Six particles on a line with contact forces, of masses 1, 1, 1, 1, 1 and 1

In the 1D continuum (ħ = 1), six particles with masses 1, 1, 1, 1, 1 and 1 have
H = p₁²/2 + p₂²/2 + p₃²/2 + p₄²/2 + p₅²/2 + p₆²/2 − 2δ(x₁₂) − 2δ(x₁₃) − 3δ(x₁₄) − 3δ(x₁₅) − 3δ(x₁₆) − 2δ(x₂₃) − 3δ(x₂₄) − 3δ(x₂₅) − 3δ(x₂₆) − 3δ(x₃₄) − 3δ(x₃₅) − 3δ(x₃₆) − δ(x₄₅) − δ(x₄₆) − δ(x₅₆).
E is the bottom of the spectrum at zero total momentum, with no exchange symmetry imposed. Here xᵢⱼ = xᵢ − xⱼ.

Final and intermediate bounds are rounded outwards (lower ones down, upper ones up). Percentage gaps come from the printed bounds.

1. Pairs. If the momentum k is conjugate to a separation x, the lowest level of ak² − gδ(x) is −g²/(4a). A sum of such terms is at least the sum of their minima, and repulsions can be dropped. If each particle splits its kinetic energy equally among its pairs, they get a = 0.2, 0.2, 0.2, 0.2, 0.2, 0.2, 0.2, 0.2, 0.2, 0.2, 0.2, 0.2, 0.2, 0.2, 0.2, and E ≥ −(3·4/0.2 + 9·9/0.2 + 3/0.2)/4 = −120.

2. Local energy. The kinks of ψ = exp(−(1/2)(2|x₁₂| + 2|x₁₃| + 3|x₁₄| + 3|x₁₅| + 3|x₁₆| + 2|x₂₃| + 3|x₂₄| + 3|x₂₅| + 3|x₂₆| + 3|x₃₄| + 3|x₃₅| + 3|x₃₆| + |x₄₅| + |x₄₆| + |x₅₆|)) cancel every δ. With the particles in a given order, ψ decays along each gap at a rate that sums the coefficients across it. Let Q = Σ (change of rate at a particle)²/(its mass). With rates in units of 1/2, Hψ/ψ = −(1/8)Q. Up to symmetry the orders are
123456: rates 13, 22, 27, 20, 11; Q = 13² + 9² + 5² + 7² + 9² + 11² = 526
124356: rates 13, 22, 21, 20, 11; Q = 13² + 9² + 1² + 1² + 9² + 11² = 454
124536: rates 13, 22, 21, 18, 11; Q = 13² + 9² + 1² + 3² + 7² + 11² = 430
124563: rates 13, 22, 21, 18, 13; Q = 13² + 9² + 1² + 3² + 5² + 13² = 454
142356: rates 13, 18, 21, 20, 11; Q = 13² + 5² + 3² + 1² + 9² + 11² = 406
142536: rates 13, 18, 21, 18, 11; Q = 13² + 5² + 3² + 3² + 7² + 11² = 382
142563: rates 13, 18, 21, 18, 13; Q = 13² + 5² + 3² + 3² + 5² + 13² = 406
145236: rates 13, 18, 21, 18, 11; Q = 13² + 5² + 3² + 3² + 7² + 11² = 382
412356: rates 11, 18, 21, 20, 11; Q = 11² + 7² + 3² + 1² + 9² + 11² = 382
412536: rates 11, 18, 21, 18, 11; Q = 11² + 7² + 3² + 3² + 7² + 11² = 358
By Barta's inequality the worst order, 123456, gives E ≥ −(1/8)·526 = −65.75.

3. The same ψ as a trial state. An order's weight is its relative multiplicity (1 unless marked) over the product of its rates:
Σ weights = 1/1698840 + 1/1321320 + 1/1189188 + 1/1405404 + 1/1081080 + 1/972972 + 1/1149876 + 1/972972 + 1/914760 + 1/823284 = 5/552123 ≤ 0.0000090560,
Σ weights·Q = 526/1698840 + 454/1321320 + 430/1189188 + 454/1405404 + 406/1081080 + 382/972972 + 406/1149876 + 382/972972 + 382/914760 + 358/823284 ≥ 0.0037041,
so E ≤ −(1/8)·0.0037041/0.0000090560 ≤ −51.12.

Result: −65.75 ≤ E ≤ −51.12. Relative to the trial state's total binding, 51.12, the gaps are 135% (equal shares) and 28.6% (local energy). Orders equivalent to 123456 hold 6.5% of ψ², and those equivalent to 412536, with the largest weight, hold 13.4%.

Second case. Six particles with masses 1, 1, 1, 1, 1 and 1 have
H = p₁²/2 + p₂²/2 + p₃²/2 + p₄²/2 + p₅²/2 + p₆²/2 − δ(x₁₄) − δ(x₁₅) − δ(x₁₆) − δ(x₂₄) − δ(x₂₅) − δ(x₂₆) − δ(x₃₄) − δ(x₃₅) − δ(x₃₆) − 6δ(x₄₅) − 6δ(x₄₆) − 6δ(x₅₆).

1. Pairs. If each particle splits its kinetic energy equally among its attractive pairs, they get a = 4/15, 4/15, 4/15, 4/15, 4/15, 4/15, 4/15, 4/15, 4/15, 0.2, 0.2, 0.2, and E ≥ −(9/(4/15) + 3·36/0.2)/4 = −2295/16 ≥ −143.44.

2. Local energy. The kinks of ψ = exp(−(1/2)(|x₁₄| + |x₁₅| + |x₁₆| + |x₂₄| + |x₂₅| + |x₂₆| + |x₃₄| + |x₃₅| + |x₃₆| + 6|x₄₅| + 6|x₄₆| + 6|x₅₆|)) cancel every δ. With rates in units of 1/2, Hψ/ψ = −(1/8)Q. Up to symmetry the orders are
123456: rates 3, 6, 9, 18, 15; Q = 3² + 3² + 3² + 9² + 3² + 15² = 342
124356: rates 3, 6, 17, 18, 15; Q = 3² + 3² + 11² + 1² + 3² + 15² = 374
124536: rates 3, 6, 17, 16, 15; Q = 3² + 3² + 11² + 1² + 1² + 15² = 366
124563: rates 3, 6, 17, 16, 3; Q = 3² + 3² + 11² + 1² + 13² + 3² = 318
142356: rates 3, 16, 17, 18, 15; Q = 3² + 13² + 1² + 1² + 3² + 15² = 414
142536: rates 3, 16, 17, 16, 15; Q = 3² + 13² + 1² + 1² + 1² + 15² = 406
142563: rates 3, 16, 17, 16, 3; Q = 3² + 13² + 1² + 1² + 13² + 3² = 358
145236: rates 3, 16, 17, 16, 15; Q = 3² + 13² + 1² + 1² + 1² + 15² = 406
412356: rates 15, 16, 17, 18, 15; Q = 15² + 1² + 1² + 1² + 3² + 15² = 462
412536: rates 15, 16, 17, 16, 15; Q = 15² + 1² + 1² + 1² + 1² + 15² = 454
By Barta's inequality the worst order, 412356, gives E ≥ −(1/8)·462 = −57.75.

3. The same ψ as a trial state.
Σ weights = 1/43740 + 1/82620 + 1/73440 + 1/14688 + 1/220320 + 1/195840 + 1/39168 + 1/195840 + 1/1101600 + 1/979200 ≤ 0.00015888,
Σ weights·Q = 342/43740 + 374/82620 + 366/73440 + 318/14688 + 414/220320 + 406/195840 + 358/39168 + 406/195840 + 462/1101600 + 454/979200 ≥ 0.055028,
so E ≤ −(1/8)·0.055028/0.00015888 ≤ −43.29.

Result: −57.75 ≤ E ≤ −43.29. Relative to the trial state's total binding, 43.29, the gaps are 231% (equal shares) and 33.4% (local energy). Orders equivalent to 412356 hold 0.57% of ψ², and those equivalent to 124563, with the largest weight, hold 42.9%.